Magnetization steps of spins 3/2 on an elongated hexagonal pyramid

All 13 sites have spin s = 3/2. H = Σ J Sᵢ·Sⱼ over 24 bonds:
J = 1 on the path 1–2–…–6, the path 7–8–…–12, 1–6, 1–7, 1–13, 2–8, 2–13, 3–9, 3–13, 4–10, 4–13, 5–11, 5–13, 6–12, 6–13, 7–12
Bound the lowest energy E(S) of each total spin. With M the total Sᶻ, which M are provably the ground state's in H − hM?

Bounds on E(S) are rounded outwards (lower ones down, upper ones up), and the largest ε is rounded up. Gaps, steps and percentages come from the printed numbers.

The polarized state has E(39/2) = 24×2.25 = 54. A magnon Σ uᵢS⁻ᵢ lowers this by ε if εuᵢ = Σⱼ J sⱼ(uᵢ − uⱼ). Here Σⱼ J sⱼ is 6 on {1…6}, 4.5 on {7…12} and 9 on {13}, which leads to ε(ε² − (15/2)ε + 45/4)²(ε² − (27/2)ε + 117/4)(ε² − (27/2)ε + 171/4)²(ε² − (33/2)ε + 261/4) = 0. The largest ε is the top root of ε² − (27/2)ε + 117/4, just under 10.7889. With each spin split into 2s spins 1/2, magnons are bosons whose hard cores and SᶻSᶻ repulsion (J > 0) only raise the energy, so E(39/2 − k) ≥ 54 − 10.7889k, and ε is the saturation field.

For S = 35/2, split H − (187/18)M into solvable pieces and their symmetry images, whose minima add up to a lower bound. S(A) sums the spins on the sites A, and a ⊗ b → c gives the sizes of two spins and of their sum. M′ is a piece's own M:
  (2/27) S₁·S₂ − (2/9)M′ is least at 3/2 ⊗ 3/2 → 2: (2/27)×(−3/4) − (2/9)×2 = −1/2; likewise S₁·S₆, S₂·S₃, S₃·S₄, S₄·S₅ and S₅·S₆
  (1/4) S₇·S(8,12) − (79/54)M′ is least at 3/2 ⊗ 3 → 9/2: (1/4)×(9/2) − (79/54)×(9/2) = −131/24; likewise S₈·S(7,9), S₉·S(8,10), S₁₀·S(9,11), S₁₁·S(10,12) and S₁₂·S(7,11)
  (2/27) S₁₃·S(1,2,4,5) − (13/27)M′ is least at 3/2 ⊗ 6 → 11/2: (2/27)×(−5) − (13/27)×(11/2) = −163/54; likewise S₁₃·S(1,3,4,6) and S₁₃·S(2,3,5,6)
  (23/108) S(1,2,13)² − (161/108)M′ is least at spin 5/2: (23/108)×(35/4) − (161/108)×(5/2) = −805/432; likewise S(1,6,13)², S(2,3,13)², S(3,4,13)², S(4,5,13)² and S(5,6,13)²
  (1/2) S(1,8)·S(2,7) − 3M′ is least at 3 ⊗ 3 → 5: (1/2)×3 − 3×5 = −27/2 [6 images]
Bonds in several pieces get their full J: 1/2 + 23/54 + 2/27 = 1 on 1–2; 2×1/2 = 1 on 1–7; 2×23/54 + 2×2/27 = 1 on 1–13; 1/2 + 2×1/4 = 1 on 7–8 (and bonds equivalent by symmetry). The pieces' fields total 2×3 + 2×161/108 + 2×13/27 + 2×2/9 = 187/18 on 1…6; 2×3 + 3×79/54 = 187/18 on 7…12; 6×161/108 + 3×13/27 = 187/18 on 13. Subtract the squares' s(s+1) terms, 115/8. The sum is −6×1/2 − 6×131/24 − 3×163/54 − 6×805/432 − 6×27/2 − 115/8 = −5449/36, so at M = S, E(S) ≥ −5449/36 + (187/18)S.

A moment bound minimizes ⟨H⟩ requiring only ⟨O†O⟩ ≥ 0 for spin polynomials O of a given degree (at degree 3, scalars and vectors on connected sites), and that S² acts as S(S+1) in the moments used. From degree 2 it also uses two facts about a sector's lowest state: ⟨[H, Sᵢ·Sⱼ×Sₖ]⟩ = 0, and ⟨[O, [H, O]]⟩ ≥ 0 for O = Σ c Sᵢ·Sⱼ. At S = 35/2 the sizes are 12 (<0.1 s), 322 (0.6 s) and 1966 (7 s) moments. Certified bounds on E(S), with the pieces retuned for each S:
S | multiplets | magnons ≥ | pieces ≥ | degree 1 ≥ | degree 2 ≥ | degree 3 ≥ | trial ≤
37/2 | 12 | 43.211 | 41.318 | 20.343 | 43.189 | 43.211 | 43.212
35/2 | 78 | 32.422 | 30.444 | 11.093 | 33.464 | 33.548 | 33.549
33/2 | 364 | 21.633 | 21.000 | 2.343 | 24.467 | 24.757 | 24.812
31/2 | 1352 | 10.844 | 12.000 | −5.907 | 15.981 | 16.341 | 16.494
29/2 | 4212 | 0.055 | 3.173 | −13.657 | 8.000 | 8.420 | 8.637
27/2 | 11,362 | −10.734 | −4.500 | −20.907 | 0.522 | 0.979 | 1.249
25/2 | 27,092 | −21.523 | −12.000 | −27.657 | −6.451 | −5.976 | −5.674
23/2 | 57,915 | −32.312 | −19.500 | −33.907 | −12.918 | −12.438 | −12.137
21/2 | 112,112 | −43.101 | −25.500 | −39.657 | −18.876 | −18.403 | −18.099
19/2 | 197,912 | −53.889 | −31.500 | −44.907 | −24.323 | −23.868 | −23.554
17/2 | 320,112 | −64.678 | −37.500 | −49.657 | −29.258 | −28.829 | −28.531
15/2 | 475,696 | −75.467 | −42.000 | −53.907 | −33.679 | −33.282 | −33.002
13/2 | 649,936 | −86.256 | −46.500 | −57.657 | −37.584 | −37.223 | −36.959
11/2 | 815,112 | −97.045 | −51.000 | −60.907 | −40.971 | −40.646 | −40.400
9/2 | 933,712 | −107.834 | −54.000 | −63.657 | −43.837 | −43.545 | −43.319
7/2 | 966,602 | −118.623 | −57.000 | −65.907 | −46.180 | −45.916 | −45.713
5/2 | 884,520 | −129.412 | −57.858 | −67.657 | −48.000 | −47.755 | −47.577
3/2 | 679,172 | −140.201 | −58.500 | −68.907 | −49.296 | −49.061 | −48.907
1/2 | 369,512 | −150.990 | −58.500 | −69.655 | −50.049 | −49.810 | −49.701

Relative to the spectrum's width, about 54 + 49.701 = 103.701, the worst gaps to the trial energies are 97.7% for magnons (at S = 1/2), 11% for pieces (at S = 7/2), 22% for degree 1 (at S = 37/2), 0.75% for degree 2 (at S = 23/2) and 0.30% for degree 3 (at S = 19/2).

M = S is lowest wherever its trial energy − hS is below the lower bound − hS′ of every other spin S′. That proves these steps below saturation:
  M = 1/2 between h = 0 and −49.061 + 49.701 = 0.64
  M = 3/2 between h = −48.907 + 49.81 = 0.903 and −47.755 + 48.907 = 1.152
  M = 5/2 between h = −47.577 + 49.061 = 1.484 and −45.916 + 47.577 = 1.661
  M = 7/2 between h = −45.713 + 47.755 = 2.042 and −43.545 + 45.713 = 2.168
  M = 9/2 between h = −43.319 + 45.916 = 2.597 and −40.646 + 43.319 = 2.673
  M = 11/2 between h = −40.4 + 43.545 = 3.145 and −37.223 + 40.4 = 3.177
  M = 29/2 between h = 8.637 − 0.979 = 7.658 and 16.341 − 8.637 = 7.704
  M = 31/2 between h = 16.494 − 8.42 = 8.074 and 24.757 − 16.494 = 8.263
  M = 33/2 between h = 24.812 − 16.341 = 8.471 and 33.548 − 24.812 = 8.736
  M = 35/2 between h = 33.549 − 24.757 = 8.792 and 43.211 − 33.549 = 9.662
  M = 37/2 between h = 43.212 − 33.548 = 9.664 and 54 − 43.212 = 10.788
The widest of these, at 37/39 of the full M, spans 10% of the saturation field. The table leaves M = 13/2, 15/2, 17/2, 19/2, 21/2, 23/2, 25/2 and 27/2 undecided.